Lattice gas on the body-centred tetragonal lattice, with a hard core, V₂ and V₃

The infinite body-centred tetragonal lattice consists of the integer points (x, y, z) with all three coordinates even or all odd, with metric R² = x² + y² + 3z². Each site has an occupation n = 0 or 1, and H = Σ V nᵢnⱼ, counting each pair once, with couplings labelled by symmetry class. No two particles may form a pair of class 1.

class | R² | example | pairs per site
1 | 4 | (0,0,0) to (2,0,0) | 2
2 | 5 | (0,0,0) to (1,1,1) | 4
3 | 8 | (0,0,0) to (2,2,0) | 2

Bound the least energy per site E₀ at each density θ from 0 to close packing, for (V₂, V₃) = (4, 1), (1, 1), (−4, 3) and (3, −1).

With spatial averages θ = ⟨n⟩ and P = ⟨nᵢnⱼ⟩, the energy per site is E = 4V₂P₂ + 2V₃P₃. An inequality that holds in every state of a small cluster can be averaged over all the cluster's symmetry images. That makes it a linear constraint on these moments in any configuration, periodic or not. Below, a, b, c, … are the values on a cluster's sites, in order, and brackets give the classes of their pairs. Coexisting domains of two structures attain the chord between their points (θ, E). Kanamori's method proves a chord to be E₀ by writing E minus the chord as a sum of nonnegative terms.

For (4, 1), E = 16P₂ + 2P₃. A search of periodic cells suggests these structures, with moments (θ, P₂, P₃):
I: the empty lattice; (0, 0, 0); E = 0
II: particles only where 2x + y ≡ 0 mod 5 (5-site cell, space group I4/m); (1/5, 0, 0); E = 0
III: particles only where 3x − y ≡ 0 mod 8 (4-site cell, space group Immm); (1/4, 0, 1/8); E = 1/4
IV: particles only where x + y + z ≡ 0 mod 3 (3-site cell, space group C2/m); (1/3, 1/12, 1/6); E = 5/3
V: particles only where x − y ≡ 0 mod 4 (2-site cell, space group Cmmm); (1/2, 1/4, 1/2); E = 5

Chord I–II is exact, as E = 16P₂ + 2P₃ ≥ 0.
On the 5-site cluster a (0,0,0), b (2,0,0), c (0,2,0), d (2,2,0), e (1,1,1) [ab, ac, bd, cd excluded; ae, be, ce, de in class 2; ad, bc in 3], the integer N = a+b+c+d+e has ⟨N⟩ = 5θ and ⟨N²⟩ = 5θ + 8P₂ + 4P₃, so (N−1)(N−2) ≥ 0 gives L₁ = 1 − 5θ + 4P₂ + 2P₃ ≥ 0.
Chord II–III is exact, as E − (5θ − 1) = L₁ + 12P₂ ≥ 0.
On the tetrahedron a (0,0,0), b (2,0,0), c (1,−1,1), d (1,1,1) [ab, cd excluded; ac, ad, bc, bd in 2], N = a+b+c+d has ⟨N⟩ = 4θ and ⟨N²⟩ = 4θ + 8P₂, so (N−1)(N−2) ≥ 0 gives L₂ = 1 − 4θ + 4P₂ ≥ 0.
Chord III–IV is exact, as E − (17θ − 4) = L₁ + 3L₂ ≥ 0.
On the square a (0,0,0), b (2,0,0), c (0,2,0), d (2,2,0) [ab, ac, bd, cd excluded; ad, bc in 3], N = a+b+c+d has ⟨N⟩ = 4θ and ⟨N²⟩ = 4θ + 4P₃, so (N−1)(N−2) ≥ 0 gives L₃ = 1 − 4θ + 2P₃ ≥ 0.
Chord IV–V is exact, as E − (20θ − 5) = 4L₂ + L₃ ≥ 0.
On (0,0,0), (2,2,0) [in class 3], L₄ = ⟨a(1−b)⟩ = θ − P₃ ≥ 0.
Also 1/2 − θ = (1/2)L₃ + L₄, so V is close-packed.

So at chemical potential μ the ground state has θ = 1/5 for 0 < μ < 5, θ = 1/4 for 5 < μ < 17 and θ = 1/3 for 17 < μ < 20. A linear program at fixed θ also bounds E₀, starting from the range that the one-site moment leaves each term alone (Fréchet's inequalities). The table gives its bound at the θ of II, III, IV and V as larger clusters are admitted, and the worst gap there, relative to |E| = 5 of V.

θ | 1/5 | 1/4 | 1/3 | 1/2 | gap
each term alone (Fréchet) | 0 | 0 | 0 | 0 | 100%
plus L on ≤ 4 sites | 0 | 0 | 5/3 | 5 | 5.0%
plus L on ≤ 5 sites | 0 | 1/4 | 5/3 | 5 | 0

For (1, 1), E = 4P₂ + 2P₃. The candidates are:
I: θ = 0, E = 0
II: θ = 1/5, E = 0
IV: θ = 1/3, E = 2/3
V: θ = 1/2, E = 2

Chord I–II is exact, as E = 4P₂ + 2P₃ ≥ 0.
Chord II–IV is exact, as E − (5θ − 1) = L₁ ≥ 0.
Chord IV–V is exact, as E − (8θ − 2) = L₂ + L₃ ≥ 0.
So θ = 1/5 for 0 < μ < 5 and θ = 1/3 for 5 < μ < 8. At θ = 1/2 the linear program's bound, with Fréchet's inequalities always kept, drops from 2 to 3/2 without L₂ and 3/2 without L₃. No other single L matters there.

For (−4, 3), E = −16P₂ + 6P₃. The candidates are:
I: θ = 0, E = 0
VI: particles only where x − y ≡ 0 mod 3 (3-site cell, space group Fmmm); (1/3, 1/6, 1/6); E = −5/3
V: θ = 1/2, E = −1

On (0,0,0), (2,0,0), (1,1,1) [ab excluded; ac, bc in 2], (a+b−c)(a+b−c−1) ≥ 0 gives L₅ = θ − 2P₂ ≥ 0.
On the sites of L₁, N = a+b+c+d−e has ⟨N⟩ = 3θ and ⟨N²⟩ = 5θ − 8P₂ + 4P₃, so N(N−1) ≥ 0 gives L₆ = θ − 4P₂ + 2P₃ ≥ 0.
Chord I–VI is exact, as E + 5θ = 2L₅ + 3L₆ ≥ 0.
Chord VI–V is exact, as E − (4θ − 3) = 3L₃ + 8L₅ ≥ 0.
So θ = 1/3 for −5 < μ < 4. At θ = 1/3 the linear program's bound drops from −5/3 to −2 without L₅. No other single L matters there.

For (3, −1), E = 12P₂ − 2P₃. The candidates are:
I: θ = 0, E = 0
VII: particles only where x + y + z ≡ 0 mod 4 (4-site cell, space group I4/mmm); (1/4, 0, 1/4); E = −1/2
V: θ = 1/2, E = 2

Chord I–VII is exact, as E + 2θ = 2L₄ + 12P₂ ≥ 0.
Chord VII–V is exact, as E − (10θ − 3) = 3L₂ + 2L₄ ≥ 0.
So θ = 1/4 for −2 < μ < 10. At θ = 1/2 the linear program's bound drops from 2 to 1/2 without L₂. No other single L matters there.

The searches whose results were kept took 0.02 s, with candidate clusters and inequalities already listed.